The S1–N2 π bond order in 1,2,5-thiadiazole from energy bounds alone

1,2,5-Thiadiazole, C₂H₂N₂S, is the planar ring S–N–CH–CH–N, numbered 1 to 5 in that order. The ring atoms lie on a circle in the yz plane, with z pointing from its centre to S1 and numbers increasing from +z towards +y, and outside bonds are radial. Its bonds, and their symmetric copies, are S1–N2 = 1.66, N2–C3 = 1.31, C3–C4 = 1.44 and C–H = 1.09 Å. Ĥ is the Coulomb Hamiltonian of 6 π electrons (38 more are frozen) in 5 orbitals: π₁² π₂² π₃² of Hartree–Fock (RHF) in cc-pVDZ, and the 2 virtual π combinations closest to the STO-3G space. Its rounded integrals define a finite-basis problem, not the continuum one. Energies are in mEh, with totals counted from E(RHF) = −583.302 Eh. The Fock levels are π₁ −596 (26% on S1), π₂ −428 (38% each on N2 and N5), π₃ −369 (59% on S1), π₄ 160 (29% each on N2 and N5) and π₅ 312 (38% each on C3 and C4). Percentages are uncertified weights of orbitals on atoms and, below, of vectors in excitations i → a of the RHF determinant (only the largest are listed).

ψ is the lowest of 28 ¹A₁ states (in C₂v), and A is the S1–N2 π bond order, ½(u†v + v†u) summed over spin, for their atomic p_x orbitals u and v, averaged over its C₂v images. Operators are projected on these states. Atomic orbitals are the valence STO-3G functions, projected on the active orbitals and Löwdin-orthogonalized. Enclose ⟨A⟩ in ψ from the concavity of the lowest energy of Ĥ + λA, using a sharp floor under the second level and these trial states, found anew at each λ in fixed orbitals: Ritz vectors in the Hartree–Fock determinant's Krylov spaces. Bounds are rounded outwards. Widths are taken from the printed bounds; other table entries, intermediate steps and diagnostics use unrounded values.

As exceptions, the worked example's bounds on ⟨A⟩, its δ, each λ* and ratios quoted in the text come from the printed numbers. The Ritz bound U is rounded up, and Temple's L down.

Shell by shell, RHF gives 2×0.2340 (π₁) − 2×0.0279 (π₃) ≈ 0.412. A's spectrum lies between A₋ = −0.71 and A₊ = 0.71. With ψ as a trial state, the lowest ¹A₁ level of Ĥ + λ(A − 0.41) obeys E₀(λ) ≤ E₀(0) + λ(⟨A⟩ − 0.41). So ⟨A⟩ is enclosed by a Ritz bound U ≥ E₀(0) and Temple's L = E − σ²/(β − E) ≤ E₀(±λ), where E and σ are a trial state's mean energy and spread. β is the second level (at λ = 0, 67% π₃ → π₄) rounded down, and is proved by an untimed Cholesky factorization after lifting the lowest state. λ is in mEh.

Krylov 4 (4 functions) has U = −55.765. At λ = 50, L = −57.6132 − 17.714²/(219 + 57.6132) ≈ −58.748, so ⟨A⟩ ≥ 0.41 + (−58.748 + 55.765)/50 ≈ 0.350. At λ = −50, L = −55.1340 − 11.926²/(232 + 55.1340) ≈ −55.630, so ⟨A⟩ ≤ 0.41 + (−55.765 + 55.630)/50 ≈ 0.408.
λ | E | σ | β | L | ⟨A⟩
−200 | −59.528 | 18.5 | 243 | −60.662 | ≤ 0.435
−100 | −55.603 | 12.5 | 237 | −56.141 | ≤ 0.414
−50 | −55.134 | 11.9 | 232 | −55.630 | ≤ 0.408
−20 | −55.374 | 12.7 | 229 | −55.943 | ≤ 0.419
−10 | −55.546 | 13.2 | 228 | −56.159 | ≤ 0.450
0 | −55.766 | 13.7 | 227 | −56.432 | –
10 | −56.033 | 14.4 | 225 | −56.768 | ≥ 0.309
20 | −56.351 | 15.1 | 224 | −57.164 | ≥ 0.340
50 | −57.613 | 17.7 | 219 | −58.748 | ≥ 0.350
100 | −60.829 | 23.3 | 209 | −62.846 | ≥ 0.339
200 | −72.101 | 37.9 | 181 | −77.765 | ≥ 0.300

Summed over excited states, the uncertified curvature −E₀″(0) is χ = 2×0.226²/283 (67% π₃ → π₄) + 2×0.171²/390 (29% π₁ → π₄) + 2×0.0794²/935 (20% π₁ π₃ → π₄²) + … ≈ 0.000544. If the uncertainty δ = U − L(0) = 0.667 and χ stayed constant, ±λ would give a width of 2δ/λ + χλ, which is least, 0.054, at λ* = √(1.334/0.000544) ≈ 50. Of the actual 0.058, rounding aside, about 48% comes from curvature, 38% from the errors of L and the rest from the error of U. Upper bounds E cannot replace L: doing so at λ = ±5 would claim [0.3844, 0.3869], and miss the true 0.3828.

For each trial space, trying round λ in a range set by λ*, the excitation gap and A's spread, and with the width in units of 0.0294, the distance from RHF's 0.4122 to the uncertified true 0.3828:
trial | dimension | ms each | δ | λ* | best λ tried | lower | upper | width
RHF | 1 | <0.1 | 190 | 840 | 200, −500 | A₋ | A₊ | 48
Krylov 2 | 2 | 0.1 | 19 | 260 | ±200 | 0.16 | 0.53 | 13
Krylov 4 | 4 | 0.2 | 0.67 | 50 | ±50 | 0.350 | 0.408 | 2.0
Krylov 6 | 6 | 0.2 | 0.035 | 11 | ±10 | 0.376 | 0.389 | 0.44
Krylov 8 | 8 | 0.3 | 0.00099 | 1.9 | ±2 | 0.3817 | 0.3839 | 0.075

From Krylov 4 to Krylov 8, δ shrinks 680-fold and the width 26-fold. The RHF value, 0.412199, is first excluded by Krylov 4, and Krylov 8 proves that correlation in this space lowers ⟨A⟩ by 0.0282 to 0.0305. Of the uncertified shift, −0.0294, changes of occupation (chiefly π₁ −0.031, π₂ −0.086, π₃ −0.029, π₄ +0.093 and π₅ +0.053) supply −0.0256. The other −0.0038 is off-diagonal, A_pq times the density matrix, with its largest terms from π₃–π₄ (2×0.214×(−0.0243) ≈ −0.010) and π₁–π₃ (2×0.166×0.0240 ≈ 0.0080).